A quantum dot of 22 unit cubes in three layers

Layer 1:
· · A B ·
· C D E ·
F G H I J
K L M N ·

Layer 2:
· · O P ·
· · Q R ·
· · S T U
· · · · ·

Layer 3:
· · · · ·
· · · V ·
· · · · ·
· · · · ·

Layers are stacked along z, with x to the right and y up the page. Bound the lowest eigenvalue λ of the continuum −∇² in the union of A to V, with ψ = 0 on its surface. Where is the coarse lower bound's slack?

Bounds are rounded outwards (lower ones down, upper ones up). Gaps come from the printed bounds.

Enlarging the dot lowers λ, so the enclosing 5×4×3 box gives λ ≥ π²(1/25 + 1/16 + 1/9) ≥ 2.108. The ball of the same volume 22, with a radius just under 1.7383, lies lower too (Faber–Krahn), so λ ≥ π²/1.7383² ≥ 3.266. Along a wall-to-wall chord of length ℓ, the kinetic energy is at least π²/ℓ² per unit probability. Summed over the axis-parallel chords through a point, 1/ℓ² is 1/16 + 1/9 + 1/9 = 41/144 in E; 1/25 + 1/16 + 1/4 = 141/400 in H and I; 1/16 + 1/9 + 1/4 = 61/144 in D; 1/9 + 1/9 + 1/4 = 17/36 in R, S and T; 1/16 + 1/4 + 1/4 = 9/16 in A and B; 1/9 + 1/4 + 1/4 = 11/18 in O, P and Q; and no less in C, F, G, J, K, L, M, N, U and V. So λ ≥ 41π²/144 ≥ 2.810.

A plane section, which costs at least its own lowest level (certified separately), can replace two of the chords. Each cube then pays for its section and for the chord normal to it.

normal | sections and their lower bounds | a cheapest cube | λ ≥
x | BEINPRTV 3.21; ADHMOQS 3.49; CGL 10.96; FK, JU 12.33 | I: 3.21 + π²/25 | 3.60
y | FGHIJSTU 3.49; CDEQRV 4.48; ABOP 4.93; KLMN 10.48 | H: 3.49 + π²/16 | 4.10
z | ABCDEFGHIJKLMN 1.71; OPQRSTU 3.47; V 19.73 | E: 1.71 + π²/9 | 2.80

The inscribed 2×3×2 box ABDEHIOPQRST gives λ ≤ 11π²/18 ≤ 6.032. A better trial state mixes the normalized ground states of four boxes, each extended by zero: u₁ on ABDEHIOPQRST (2×3×2, level 6.032), u₂ on CDEGHILMN (3×3×1, level 12.07), u₃ on HIJSTU (3×1×2, level 13.44) and u₄ on ERV (1×1×3, level 20.84). Where they overlap, (∫uᵢuⱼ, ∫∇uᵢ·∇uⱼ) is (0.296, 1.09) for u₁u₂; (0.290, 1.36) for u₁u₃; (0.348, 1.63) for u₁u₄; (0.261, 0.961) for u₂u₃; (0.0459, 0.152) for u₂u₄. These are rounded to the safe side, and ψ = 20u₁ + 2u₂ + u₃ + u₄ has ∫ψ² ≥ 456.4276 and ∫|∇ψ|² ≤ 2706.612, so λ ≤ 5.930.

Hersch's method gives each shared face its own number p, and adds p∫ψ² over that face to the energy on one side and −p∫ψ² on the other, which changes nothing in total. Each cube then separates into intervals with these Robin coefficients at their ends (∞ at walls), and λ is at least the lowest cube's level. The table gives each interval's two coefficients and its ground state, with rounded constants and coordinates measured within the cube, and adds up the exact levels, each rounded down.

cube | x ends: ground state | y | z | level ≥
A | (∞, 0.1): sin(1.63x) | (−0.9, ∞): sin(0.542(1−y)) | (∞, 0): sin(πz/2) | 2.66 + 0.29 + 2.46 = 5.41
B | (−0.1, ∞): sin(1.50(1−x)) | (−0.6, ∞): sin(1.05(1−y)) | (∞, −0.2): sin(1.43z) | 2.26 + 1.10 + 2.05 = 5.41
C | (∞, −2.8): sinh(2.78x) | (0.4, ∞): sin(1.79(1−y)) | (∞, ∞): sin(πz) | −7.72 + 3.20 + 9.86 = 5.34
D | (2.8, 0.1): sin(1.24x + 0.42) | (0.4, 0.9): cos(1.06y − 0.36) | (∞, 0.1): sin(1.63z) | 1.52 + 1.12 + 2.66 = 5.30
E | (−0.1, ∞): sin(1.50(1−x)) | (0.1, 0.6): cos(0.782y − 0.13) | (∞, 0): sin(πz/2) | 2.26 + 0.61 + 2.46 = 5.33
F | (∞, −3): sinh(2.98x) | (1.3, ∞): sin(2.12(1−y)) | (∞, ∞): sin(πz) | −8.91 + 4.49 + 9.86 = 5.44
G | (3, −2.2): sinh(2.19x + 0.93) | (1.6, −0.4): sin(0.630y + 0.38) | (∞, ∞): sin(πz) | −4.81 + 0.39 + 9.86 = 5.44
H | (2.2, 0): cos(1.11(1−x)) | (2.3, −0.4): sin(0.768y + 0.32) | (∞, 0.6): sin(1.88z) | 1.22 + 0.59 + 3.53 = 5.34
I | (0, 2.7): cos(1.16x) | (2.7, −0.1): sin(1.09y + 0.39) | (∞, 0.2): sin(1.69z) | 1.35 + 1.19 + 2.85 = 5.39
J | (−2.7, ∞): sinh(2.67(1−x)) | (∞, ∞): sin(πy) | (∞, 0.1): sin(1.63z) | −7.16 + 9.86 + 2.66 = 5.36
K | (∞, −1.9): sinh(1.80x) | (∞, −1.3): sinh(0.978y) | (∞, ∞): sin(πz) | −3.24 − 0.96 + 9.86 = 5.66
L | (1.9, −1.5): sinh(1.48x + 1.0) | (∞, −1.6): sinh(1.43y) | (∞, ∞): sin(πz) | −2.20 − 2.04 + 9.86 = 5.62
M | (1.5, −0.2): sin(0.829x + 0.50) | (∞, −2.3): sinh(2.25y) | (∞, ∞): sin(πz) | 0.68 − 5.06 + 9.86 = 5.48
N | (0.2, ∞): sin(1.69(1−x)) | (∞, −2.7): sinh(2.67y) | (∞, ∞): sin(πz) | 2.85 − 7.16 + 9.86 = 5.55
O | (∞, 0.1): sin(1.63x) | (−0.9, ∞): sin(0.542(1−y)) | (0, ∞): cos(πz/2) | 2.66 + 0.29 + 2.46 = 5.41
P | (−0.1, ∞): sin(1.50(1−x)) | (−0.9, ∞): sin(0.542(1−y)) | (0.2, ∞): sin(1.69(1−z)) | 2.26 + 0.29 + 2.85 = 5.40
Q | (∞, −0.2): sin(1.43x) | (0.3, 0.9): cos(1.01y − 0.29) | (−0.1, ∞): sin(1.50(1−z)) | 2.05 + 1.02 + 2.26 = 5.33
R | (0.2, ∞): sin(1.69(1−x)) | (0.2, 0.9): cos(0.959y − 0.21) | (0, 3.8): cos(1.25z) | 2.85 + 0.91 + 1.56 = 5.32
S | (∞, 0): sin(πx/2) | (∞, −0.3): sin(1.35y) | (−0.6, ∞): sin(1.05(1−z)) | 2.46 + 1.82 + 1.10 = 5.38
T | (0, 2.6): cos(1.15x) | (∞, −0.2): sin(1.43y) | (−0.2, ∞): sin(1.43(1−z)) | 1.33 + 2.05 + 2.05 = 5.43
U | (−2.6, ∞): sinh(2.57(1−x)) | (∞, ∞): sin(πy) | (−0.1, ∞): sin(1.50(1−z)) | −6.61 + 9.86 + 2.26 = 5.51
V | (∞, ∞): sin(πx) | (∞, ∞): sin(πy) | (−3.8, ∞): sinh(3.80(1−z)) | 9.86 + 9.86 − 14.42 = 5.30

Hence λ ≥ 5.30, set by D and V, which beats the planes' 4.10. Subdividing tightens this. Each row below uses the optimal p on its grid for the lower bound, and Rayleigh–Ritz with piecewise triquadratic functions for the upper one. Graded parts grow as 1:3:5 from both ends.

parts per side | numbers p | functions | lower | upper | gap/upper | time
1 | 35 | 75 | 5.37 | 5.74 | 6.4% | 20 ms
2 equal | 404 | 959 | 5.46 | 5.66 | 3.5% | 0.1 s
4 equal | 3728 | 9375 | 5.550 | 5.641 | 1.6% | 1.7 s
4 graded | 3728 | 9375 | 5.573 | 5.635 | 1.1% | 1.6 s
6 graded | 13140 | 33695 | 5.599 | 5.631 | 0.57% | 16 s

With undivided cubes, the best p makes all 22 levels equal, and their Lagrange multipliers act as probabilities. On the best trial state the 22 inequalities have a total slack of 5.631 − 5.37 ≈ 0.26. The shares, uncertified, are:

cube | multiplier | trial probability | slack
D | 15.3% | 15.5% | 20.4%
R | 14.8% | 14.5% | 20.2%
Q | 13.3% | 13.7% | 3.3%
E | 11.4% | 13.3% | 1.5%
H | 8.7% | 7.7% | 16.1%
I | 8.2% | 7.4% | 15.9%
T | 7.2% | 6.4% | 9.2%
S | 5.6% | 5.5% | 2.6%
A | 3.3% | 3.7% | 0.7%
P | 3.2% | 3.7% | 0.5%
O | 3.2% | 3.6% | 0.1%
B | 2.9% | 3.5% | 0.1%
C | 0.6% | 0.3% | 2.6%
G | 0.6% | 0.3% | 1.1%
M | 0.4% | 0.2% | 0.9%
J, U (each) | 0.3% | 0.2% | 0.9%
N | 0.3% | 0.2% | 1.1%
V | 0.3% | 0.1% | 1.9%
the other three together | 0.1% | <0.1% | <0.1%